Two protons and three neutrons in the 0g9/2 shell with an attraction in J = 9 pairs alone: bounds on the lowest I = 5/2, T = 1/2 level

Two protons and three neutrons occupy one j = 9/2 orbit, a finite basis of 20 states. In MeV,
H = −n₉,
where n_J counts the pairs of angular momentum J = 0, …, 9 (isospin 1 for even J, 0 for odd). The lowest level thus has as many J = 9 pairs as its quantum numbers permit. Bound E, the lowest of the 14 levels with total spin I = 5/2 and isospin T = 1/2.

Bounds are rounded outwards (lower ones down, upper ones up). Gaps and percentages come from the printed numbers.

⟨H⟩ depends only on the mean n_J ≥ 0, so minimizing it under any conditions that every state obeys bounds E from below. There are 5·4/2 = 10 pairs, so E ≥ 10·(−1) = −10. Written as a sum over pairs, T² fixes Y = n₀ + n₂ + n₄ + n₆ + n₈ at T(T + 1)/2 + 3·5·3/8 = 6. Likewise I² fixes X = 2 n₁ + 6 n₂ + 12 n₃ + 20 n₄ + 30 n₅ + 42 n₆ + 56 n₇ + 72 n₈ + 90 n₉ at I(I + 1) + 5·3·j(j + 1) = 35/4 + 1485/4 = 380. These sum rules give −4.00, at n₀ = 8/3, n₂ = 10/3 and n₉ = 4.

The square of the rank-k multipole operator (k = 2, …, 9) can't be negative. Recoupled into pairs, it is G_k = 5 + 2 Σ R_k(J) n_J ≥ 0, with R_k(J) = −10(−1)^J{9/2 9/2 J; 9/2 9/2 k} (a 6j symbol). The isovector one (k ≥ 1) is G′_k = 15 + 2 (Σ_(J even) − 3 Σ_(J odd)) R_k(J) n_J ≥ 0. The SO(5) quasi-spin Casimir gives n₀ = [(5 − v)(21 − v)/4 + t(t + 1) − 3/4]/10 at seniority v and reduced isospin t. State counting allows (v, t) = (3, 3/2), (3, 1/2) and (5, 1/2), with n₀ = 6/5, 9/10 and 0, so n₀ ≤ 6/5.

Of these 18 inequalities the minimum violates four. Each step imposes the violated one that raises the bound most. Bounds come from the unrounded minima.
1. G′₁ = 15 − (198 n₀ − 570 n₁ + 174 n₂ − 450 n₃ + 118 n₄ − 234 n₅ + 30 n₆ + 78 n₇ − 90 n₈ + 486 n₉)/99 is −15.8 there. Imposing G′₁ ≥ 0 gives E ≥ −2.89, at n₀ ≈ 3.192, n₁ ≈ 1.113, n₆ ≈ 2.808 and n₉ ≈ 2.887. In its place, G₉ (which was −4.0) would give −3.64, n₀ ≤ 6/5 would give −3.90 and G₃ (which was −0.31) would give −3.99.
2. G₃ = 5 − (6006 n₀ + 4550 n₁ + 2093 n₂ − 555 n₃ − 2429 n₄ − 2709 n₅ − 1120 n₆ + 1568 n₇ + 2940 n₈ − 1764 n₉)/3003 is −0.327 there. Imposing G₃ ≥ 0 gains nothing, but moves the minimum to n₀ ≈ 2.90, n₁ ≈ 1.11, n₂ ≈ 0.339, n₆ ≈ 2.76 and n₉ ≈ 2.89.
3. G₅ = 5 − (858 n₀ + 338 n₁ − 247 n₂ − 387 n₃ − 17 n₄ + 339 n₅ + 104 n₆ − 376 n₇ + 204 n₈ − 36 n₉)/429 is −1.91 there. Imposing G₅ ≥ 0 gains nothing, but moves the minimum to n₀ ≈ 2.20, n₁ ≈ 1.11, n₂ ≈ 1.16, n₆ ≈ 2.64 and n₉ ≈ 2.89.
4. Imposing n₀ ≤ 6/5 gains nothing, but moves the minimum to n₀ = 6/5, n₁ ≈ 1.11, n₂ ≈ 2.32, n₆ ≈ 2.48 and n₉ ≈ 2.89.
Now all 18 hold, and G₃ and G₅ are no longer tight. The linear program's multipliers give a certificate, in which no term after the first is negative in this sector. Using Σ n_J = 10,
H = −4065/1408 + (5/44) n₃ + (7/22) n₅ + (27/44) n₇ + (9/128) G′₁ + (95/176) (Y − 6) − (1/352) (X − 380) ≥ −4065/1408.
Leaving out one group at a time, the linear program falls to −3.64 without the G′_k, and can spare seniority, the even-rank G_k or the odd-rank G_k.

Trial states in this sector bound E from above. One of greatest G₂, with n_J ≈ 0.41, 0.51, 2.35, 0.74, 1.46, 0.24, 0.31, 0.74, 1.47, 1.77, gives E ≤ −1.77. The best I = 5/2, T = 1/2 vector in 330 determinants (0.1 s), with n_J ≈ 0.68, 0.46, 1.47, 0.55, 1.73, 0.41, 1.75, 0.46, 0.38, 2.11, gives E ≤ −2.11. The best vector's excess of 0.78 MeV over −2.89 comes from the certificate's terms (multiplier times value in the unrounded state), led by (9/128)·4.26 for G′₁ (38%), (27/44)·0.460 for n₇ (36%), (7/22)·0.412 for n₅ (17%) and (5/44)·0.554 for n₃ (8%). The other 1% is rounding.

For O of the form a†a†a† (T1) or a†a†a (T2), the three-body terms of O†O + OO† ≥ 0 cancel, which leaves 49 matrix conditions on the n_J, of size ≤ 10. Step 4 violates seven, above all T2 at rank 7/2 and isospin 3/2. That one implies 25 n₀ + 33 n₁ + 21 n₂ + 49 n₃ + 15 n₄ + 61 n₅ + 16 n₆ + 45 n₇ + 39 n₈ − 73 n₉ ≥ 0, where step 4 has −56, and this cut alone gives −2.81. With all 49, a minimum (uncertified) has n_J ≈ 1.20, 0.81, 2.55, 0.53, 0.86, 0.00, 0.00, 0.00, 1.39, 2.66.
conditions | E ≥ | gap | time
sum rules | −4.00 | 259% | <1 ms
linear program | −2.89 | 107% | 2 ms
+ T1 | −2.89 | 107% | 30 ms
+ T2 | −2.67 | 77% | 90 ms
Gaps to the upper bound are shares of the 0.73 MeV of binding below −1.38, the mean energy of all T = 1/2 states. So −2.67 ≤ E ≤ −2.11 MeV, with the lower bound from the T2 row, whose own certificate isn't printed.

Adding ⟨H⟩ ≤ −2.11 and extremizing each n_J encloses its mean in the true lowest state.
J | linear program | + T1, T2
0 | 0.00 to 1.20 | 0.00 to 1.20
1 | 0.00 to 1.89 | 0.00 to 1.71
2 | 0.00 to 4.76 | 0.00 to 3.99
3 | 0.00 to 1.89 | 0.00 to 1.89
4 | 0.00 to 6.00 | 0.00 to 5.36
5 | 0.00 to 1.89 | 0.00 to 1.79
6 | 0.00 to 4.15 | 0.00 to 3.65
7 | 0.00 to 1.27 | 0.00 to 1.06
8 | 0.00 to 2.16 | 0.00 to 2.01
9 | 2.11 to 2.89 | 2.11 to 2.67
An average state of this isospin has n₉ = 76/55, so the lowest one has at least 1.5 times as many J = 9 pairs.